The magnetization curve of the spin-(½, ½, 2, ½, ½) Heisenberg kagome strip

Each cell n ∈ ℤ has spins aₙ, bₙ, cₙ, dₙ and fₙ of lengths ½, ½, 2, ½ and ½ (ħ = 1), and

H = H₀ − h Sᶻ_total, with H₀ = Σₙ [aₙ·cₙ + bₙ·cₙ + cₙ·dₙ + cₙ·fₙ + 0.5 (aₙ·dₙ + bₙ·fₙ) + dₙ·aₙ₊₁ + fₙ·bₙ₊₁].

Bound M, the ground state's Sᶻ per cell, for h ≥ 0.

Bounds on energies, M and h are rounded outwards (lower ones down, upper ones up). Widths come from the printed bounds.

Let e(h) be the ground-state energy per cell. At h = 0.8, the translates of

K = a₁·c₁ + b₁·c₁ + c₁·d₁ + c₁·f₁ + 0.5 a₁·d₁ + 0.5 b₁·f₁ + d₁·a₂ + f₁·b₂ − 0.9 aᶻ₁ + 0.1 aᶻ₂ − 0.9 bᶻ₁ + 0.1 bᶻ₂ − 0.8 cᶻ₁ − 0.8 dᶻ₁ − 0.8 fᶻ₁

add up to H. The lowest sectors of K begin at −6.169 for total Sᶻ = −1 (57 states), −6.317 for 0 (62), −6.267 for 1 (57) and −5.648 for 2 (42). So e(0.8) ≥ −6.317.

Below, L ≤ e comes in the same way from clusters of up to nine spins, with the best added operator that cancels between translates. These are separate certificates, which are not printed, and L(0.8) = −6.076 improves on the bound from K. A matrix-product state with ⟨H₀⟩ ≤ ε and magnetization m (both rounded safely) gives e ≤ U = ε − hm, rounded up. Reversing all spins shows that M ≥ 0 for h > 0. A ground state at h is a trial state at h′, so (h′ − h)M ≤ U(h) − L(h′), and the best h′ on each side gives the last column. A cluster certificate proves M = 4 for h > 4.562.

h | ε | m | U | L | proved M
0 | −5.9202 | 0 | −5.9202 | −5.978 | within ±0.18
0.4 | −5.9202 | 0 | −5.9202 | −5.99 | 0 to 0.39
0.8 | −5.6646 | 0.4099 | −5.9925 | −6.076 | 0.01 to 0.86
1.2 | −5.318 | 0.7586 | −6.2283 | −6.333 | 0.38 to 1.16
1.6 | −4.8979 | 1.061 | −6.5955 | −6.691 | 0.65 to 1.51
2 | −4.2843 | 1.4022 | −7.0887 | −7.199 | 0.99 to 1.84
2.4 | −3.547 | 1.7373 | −7.7165 | −7.823 | 1.29 to 2.15
2.8 | −2.8152 | 2.0221 | −8.477 | −8.573 | 1.63 to 2.42
3.2 | −1.6965 | 2.3953 | −9.3614 | −9.445 | 1.97 to 2.78
3.6 | −0.2858 | 2.8093 | −10.3992 | −10.471 | 2.38 to 3.08
4 | 0.4127 | 3 | −11.5873 | −11.629 | 2.79 to 3.40
4.4 | 2.6908 | 3.543 | −12.8984 | −12.947 | 3.17 to 3.88
4.8 | 4.75 | 4 | −14.45 | −14.45 | 4

The trial states stay at m ≈ 0 from h = 0 to 0.4, but with U − L up to 0.0698 there, M is held only loosely. The trial state at h = 0 has, averaged over n, ⟨aₙ·cₙ⟩ = −1.451, ⟨bₙ·cₙ⟩ = −1.451, ⟨cₙ·dₙ⟩ = −1.451, ⟨cₙ·fₙ⟩ = −1.451, ⟨aₙ·dₙ⟩ = 0.240, ⟨bₙ·fₙ⟩ = 0.240, ⟨dₙ·aₙ₊₁⟩ = −0.178 and ⟨fₙ·bₙ₊₁⟩ = −0.178.

At h = 0.4, the rows 0 and 0.8 give (−5.978 + 5.9202)/0.4 ≤ M ≤ (−5.9202 + 6.076)/0.4. That interval depends on the cluster (a run of sites in the order a₁, b₁, c₁, d₁, f₁, a₂, …) as follows. The row a₁…b₂ beats the −6.317 of K on the same cluster, because K has only simple weights and no other added operator.

best of up to three clusters of each length, by the sum of both L | L(0) | L(0.8) | M(0.4) | width, as a part of saturation | time
a₁…b₂ | −6.073 | −6.241 | 0 to 0.81 | 20% | 0.4 s
a₁…c₂ | −5.978 | −6.076 | 0 to 0.39 | 9.8% | 9 s

The rounded table can't prove an exactly flat plateau, but it limits how wide one can be. A state of magnetization M has ⟨H₀⟩ ≥ L + hM for every row of the first table. To be a ground state it must lie at or below every trial energy, which is possible only between the fields listed here for chosen values of M.

M | ⟨H₀⟩ ≥ | lowest h | highest h
0 | −5.978 | 0 | (−5.6646 + 5.978)/0.4099 ≤ 0.77
1 | −5.091 | (−5.091 + 5.6646)/(1 − 0.4099) ≥ 0.97 | (−4.2843 + 5.091)/(1.4022 − 1) ≤ 2.01
2 | −2.973 | (−2.973 + 4.2843)/(2 − 1.4022) ≥ 2.19 | (−1.6965 + 2.973)/(2.3953 − 2) ≤ 3.23
3 | 0.371 | (0.371 + 0.2858)/(3 − 2.8093) ≥ 3.44 | (2.6908 − 0.371)/(3.543 − 3) ≤ 4.28